A moment hierarchy for spins 1/2 on a 20-site fragment of the simple cubic lattice

All 20 sites have spin s = 1/2. H = Σ J Sᵢ·Sⱼ over 32 bonds:
J = 1 on 1–2, 1–5, 2–8, 3–5, 3–11, 4–5, 4–7, 4–12, 5–6, 5–8, 5–13, 6–9, 6–14, 7–8, 7–15, 8–9, 8–10, 8–16, 9–17, 10–18, 11–13, 12–13, 12–15, 13–14, 13–16, 13–19, 14–17, 15–16, 16–17, 16–18, 16–20, 19–20
It has 1,048,576 states and 16 site symmetries. Enclose its ground-state energy E₀.

Bounds are rounded outwards (lower ones down, upper ones up). Gaps and percentages come from the printed bounds.

Luttinger–Tisza. As a matrix, J + diag(μ) ⪰ 0 for μ = 2 on {1,2,3,10,11,18,19,20}, 3 on {4,6,7,9,12,14,15,17} and 6 on {5,8,13,16}. Then H + ½Σ μSᵢ² is a sum of squares, and E₀ ≥ −½Σ μ s(s+1) = −½(8×2×0.75 + 8×3×0.75 + 4×6×0.75) ≥ −24.000. With s² instead, unentangled states have ⟨H⟩ ≥ −8.000.

Or split H into solvable pieces and their symmetry images, and add up the minima. S(A) sums the spins on the sites A:
  0.5 S₅·S(1,3,4,6,8,13) ≥ −0.5×(1/2)×(3 + 1) = −1 [4 images]
  0.5 S₄·S(5,7,12) ≥ −0.5×(1/2)×(3/2 + 1) = −0.625 [8 images]
  0.5 S₁·S(2,5) ≥ −0.5×(1/2)×(1 + 1) = −0.5 [8 images]
Pairs in several pieces get their full J: 2×0.5 = 1 on 1–2, 1–5, 4–5, 4–7, 5–8 (and pairs equivalent by symmetry). So E₀ ≥ −4×1 − 8×0.625 − 8×0.5 = −13. Luttinger–Tisza's optimum would make 0.5 S₅·S(1,3,4,6,8,13) ≈ −2.2, below its minimum.

Singlets on 1–5, 2–8, 3–11, 4–12, 6–14, 7–15, 9–17, 10–18, 13–19, 16–20 give E₀ ≤ −10×0.75 = −7.5.

Matrix-product states of spin 0 keeping 10, 30, 100 and 251 multiplets (2 s) certify E₀ ≤ −11.581, −11.682, −11.686 and −11.686. From below, minimize ⟨H⟩ over moments that obey ⟨O†O⟩ ≥ 0 for O in a growing span of operators, and two commutator conditions that any ground state meets. Quadratics are Sᵢ·Sⱼ, Sᵢ×Sⱼ and the symmetric traceless tensors SᵢᵃSⱼᵇ. Gaps are relative to the best trial energy, −11.686:
  the identity and the 20 spins, which is Luttinger–Tisza with the best μ (24 moments, <0.1 s): E₀ ≥ −24.000, gap 105%
  + quadratics on the 32 bonds (145 moments, <0.1 s): E₀ ≥ −12.089, gap 3.4%
  + quadratics on 94 pairs within distance 2 (683 moments, 0.7 s): E₀ ≥ −11.909, gap 1.9%
  + quadratics on all 190 pairs (1136 moments, 4 s): E₀ ≥ −11.835, gap 1.3%
  + ⟨[H, Sᵢ·Sⱼ×Sₖ]⟩ = 0 (1136 moments, 3 s): E₀ ≥ −11.799, gap 0.97%
  + ⟨[O†, [H, O]]⟩ ≥ 0 (1136 moments, 11 s): E₀ ≥ −11.766, gap 0.68%
  + Sᵢ(Sⱼ·Sₖ) and Sᵢ·Sⱼ×Sₖ on connected sites (3250 moments, 32 s): E₀ ≥ −11.708, gap 0.19%
So −0.5854 ≤ E₀/20 ≤ −0.5843. Entanglement gains at least −8 + 11.686 = 3.686, and the enclosure's width, 0.022, is 0.60% of that.

The quadratics gain 12.165 in reaching −11.835. That bound falls to −11.889 (under 1% of the gain lost) without Sᵢ·Sⱼ, falls to −11.869 (under 1% of the gain lost) without Sᵢ×Sⱼ and falls to −11.839 (under 1% of the gain lost) without the tensors.

Uncertified mean ⟨Sᵢ·Sⱼ⟩ in the last relaxation (trial state in brackets), for 84 of the 190 pairs:
  distance 1: −0.610 (−0.609) on 4 pairs like 1–2, −0.286 (−0.287) on 8 pairs like 1–5, −0.296 (−0.294) on 8 pairs like 4–5, −0.428 (−0.428) on 8 pairs like 4–7, −0.297 (−0.296) on 4 pairs like 5–8
  distance 2: 0.129 (0.129) on 4 pairs like 1–3, 0.143 (0.143) on 16 pairs like 1–4
  distance 3: −0.150 (−0.150) on 16 pairs like 1–7
  distance 4: 0.126 (0.127) on 16 pairs like 1–15
The pieces' gap of 11% arises as the trial state's unrounded correlations give 0.5 S₅·S(1,3,4,6,8,13) ≈ −0.88 against −1, 0.5 S₄·S(5,7,12) ≈ −0.57 against −0.625 and 0.5 S₁·S(2,5) ≈ −0.45 against −0.5.

With ⟨H⟩ at most the trial energy, quadratics and commutators certify that in any ground state ⟨Sᵢ·Sⱼ⟩, averaged over the 8 pairs like 1–5, is in [−0.314, −0.26], below the unentangled limit −0.25. Likewise S(S+1) ≤ 0.7, so the total spin is 0. As no loop is frustrated, Lieb–Mattis agrees.